The dipole moment μ_z of chlorine dioxide from energy bounds alone

Chlorine dioxide, ClO₂, lies in the yz plane, with z pointing from Cl along the bisector of its two equal bonds. It has Cl–O = 1.52 Å and ∠OClO = 118°. Ĥ is the Coulomb Hamiltonian of 17 electrons (16 more are frozen) in 11 orbitals: 3b₂² 6a₁² 7a₁² 2b₁² 4b₂² 5b₂² 8a₁² 1a₂² 3b₁¹ of Hartree–Fock (ROHF) in cc-pVDZ, and the 2 virtual combinations closest to the STO-3G space. Its rounded integrals define a finite-basis problem, not the continuum one. Energies are in mEh, with totals counted from E(ROHF) = −608.944 Eh. The spin-averaged Fock levels are 3b₂ −1382 (80% on O), 6a₁ −1017 (53% on O), 7a₁ −716 (51% on O), 2b₁ −708 (66% on Cl), 4b₂ −707 (72% on O), 5b₂ −524 (100% on O), 8a₁ −516 (85% on O), 1a₂ −512 (100% on O), 3b₁ −239 (65% on O), 9a₁ 283 (60% on O) and 6b₂ 360 (52% on Cl). Percentages are uncertified weights of orbitals on sets of like atoms and, below, of vectors in excitations i → a of the ROHF determinant (only the largest are listed).

ψ is the lowest of 1350 ²B₁ states (in C₂v), and A is the dipole moment μ_z, Σqz over all charges q, about the centre of nuclear charge (in D). Operators are projected on these states. Enclose ⟨A⟩ in ψ from the concavity of the lowest energy of Ĥ + λA, using a sharp floor under the second level and these trial states, found anew at each λ in fixed orbitals: configuration interaction truncated by excitation rank. Bounds are rounded outwards. Widths are taken from the printed bounds; other table entries, intermediate steps and diagnostics use unrounded values.

As exceptions, the worked example's bounds on ⟨A⟩, its δ, each λ* and ratios quoted in the text come from the printed numbers. The Ritz bound U is rounded up, and Temple's L down.

Shell by shell, ROHF gives 9.636 (frozen electrons) − 2×1.159 (3b₂) + 2×0.375 (6a₁) + 2×0.190 (7a₁) + 2×0.337 (2b₁) − 2×1.473 (4b₂) − 2×1.566 (5b₂) − 2×0.926 (8a₁) − 2×1.734 (1a₂) − 0.285 (3b₁) ≈ −2.56. A's spectrum lies between A₋ = −17.6 and A₊ = 11.2. With ψ as a trial state, the lowest ²B₁ level of Ĥ + λ(A + 2.6) obeys E₀(λ) ≤ E₀(0) + λ(⟨A⟩ + 2.6). So ⟨A⟩ is enclosed by a Ritz bound U ≥ E₀(0) and Temple's L = E − σ²/(β − E) ≤ E₀(±λ), where E and σ are a trial state's mean energy and spread. β is the second level (at λ = 0, 57% 2b₁ → 3b₁) rounded down, and is proved by an untimed Cholesky factorization after lifting the lowest state. λ is in mEh per D.

CISD (132 functions) has U = −103.6. At λ = 50, L = −125.47 − 167.50²/(147 + 125.47) ≈ −228.5, so ⟨A⟩ ≥ −2.6 + (−228.5 + 103.6)/50 ≈ −5.1. At λ = −50, L = −151.90 − 162.53²/(116 + 151.90) ≈ −250.6, so ⟨A⟩ ≤ −2.6 + (−103.6 + 250.6)/50 ≈ 0.4.
λ | E | σ | β | L | ⟨A⟩
−200 | −737.2 | 321 | −645 | −1857.2 | ≤ 6.2
−100 | −274.3 | 199 | −42 | −444.2 | ≤ 0.9
−50 | −151.9 | 163 | 116 | −250.6 | ≤ 0.4
−20 | −114.5 | 146 | 169 | −189.7 | ≤ 1.8
−10 | −107.7 | 143 | 177 | −179.6 | ≤ 5.0
0 | −103.7 | 142 | 179 | −175.1 | –
10 | −102.4 | 143 | 178 | −175.5 | ≥ −9.8
20 | −103.9 | 146 | 173 | −181.5 | ≥ −6.5
50 | −125.5 | 167 | 147 | −228.5 | ≥ −5.1
100 | −223.4 | 213 | 47 | −390.9 | ≥ −5.5
200 | −713.6 | 262 | −511 | −1052.8 | ≥ −7.4

Summed over excited states, the uncertified curvature −E₀″(0) is χ = 2×0.691²/292 (57% 2b₁ → 3b₁) + 2×0.650²/343 (59% 8a₁ → 9a₁) + 2×1.01²/709 (16% 8a₁² → 9a₁²) + 2×1.60²/767 (34% 5b₂ 8a₁ → 9a₁ 6b₂) + … ≈ 0.0312. If the uncertainty δ = U − L(0) = 71.5 and χ stayed constant, ±λ would give a width of 2δ/λ + χλ, which is least, 4.2, at λ* = √(143.0/0.0312) ≈ 68. Of the actual 5.5, rounding aside, about 64% comes from the errors of L, 29% from curvature and the rest from the error of U.

For each trial space, trying round λ in a range set by λ*, the excitation gap and A's spread, and with the width in units of 0.223, the distance from ROHF's −2.560 to the uncertified true −2.337:
trial | dimension | ms each | δ | λ* | best λ tried | lower | upper | width
ROHF | 1 | <0.1 | 840 | 230 | ±50 | A₋ | A₊ | 130
CIS | 14 | 0.2 | 830 | 230 | ±100 | −10 | 11 | 94
CISD | 132 | 0.9 | 72 | 68 | ±50 | −5.1 | 0.4 | 25
CISDT | 533 | 16 | 25 | 40 | ±50 | −3.6 | −0.9 | 12
CISDTQ | 1104 | 160 | 1.6 | 10 | ±10 | −2.66 | −2.01 | 2.9

From CISD to CISDTQ, δ shrinks 45-fold and the width 8.5-fold. Every interval contains the ROHF value, −2.5596, so the direction of the correlation shift is not decided. ⟨A⟩ is negative, as CISDT is the first to prove. Of the uncertified shift, 0.223, changes of occupation (chiefly 5b₂ −0.047, 1a₂ −0.049, 3b₁ +0.062, 9a₁ +0.084 and 6b₂ +0.061) supply 0.166. The other 0.057 is off-diagonal, A_pq times the density matrix, with its largest terms from 2b₁–3b₁ (2×1.92×0.0592 ≈ 0.23), 8a₁–9a₁ (2×0.559×(−0.120) ≈ −0.13) and 7a₁–9a₁ (2×1.07×0.0231 ≈ 0.049).

Varying Cl–O, with new orbitals but λ kept near its best value above, CISDTQ gives:
Cl–O | ROHF value | β − U | δ | λ | lower | upper
1.30 Å | −1.98 | 452 | 0.31 | ±5 | −1.91 | −1.67
1.52 Å | −2.56 | 292 | 1.6 | ±10 | −2.66 | −2.01
1.80 Å | −1.94 | 101 | 7.4 | ±20 | −2.7 | −0.9
2.40 Å | −0.86 | 8 | 10 | 20, −10 | −1.4 | 1.3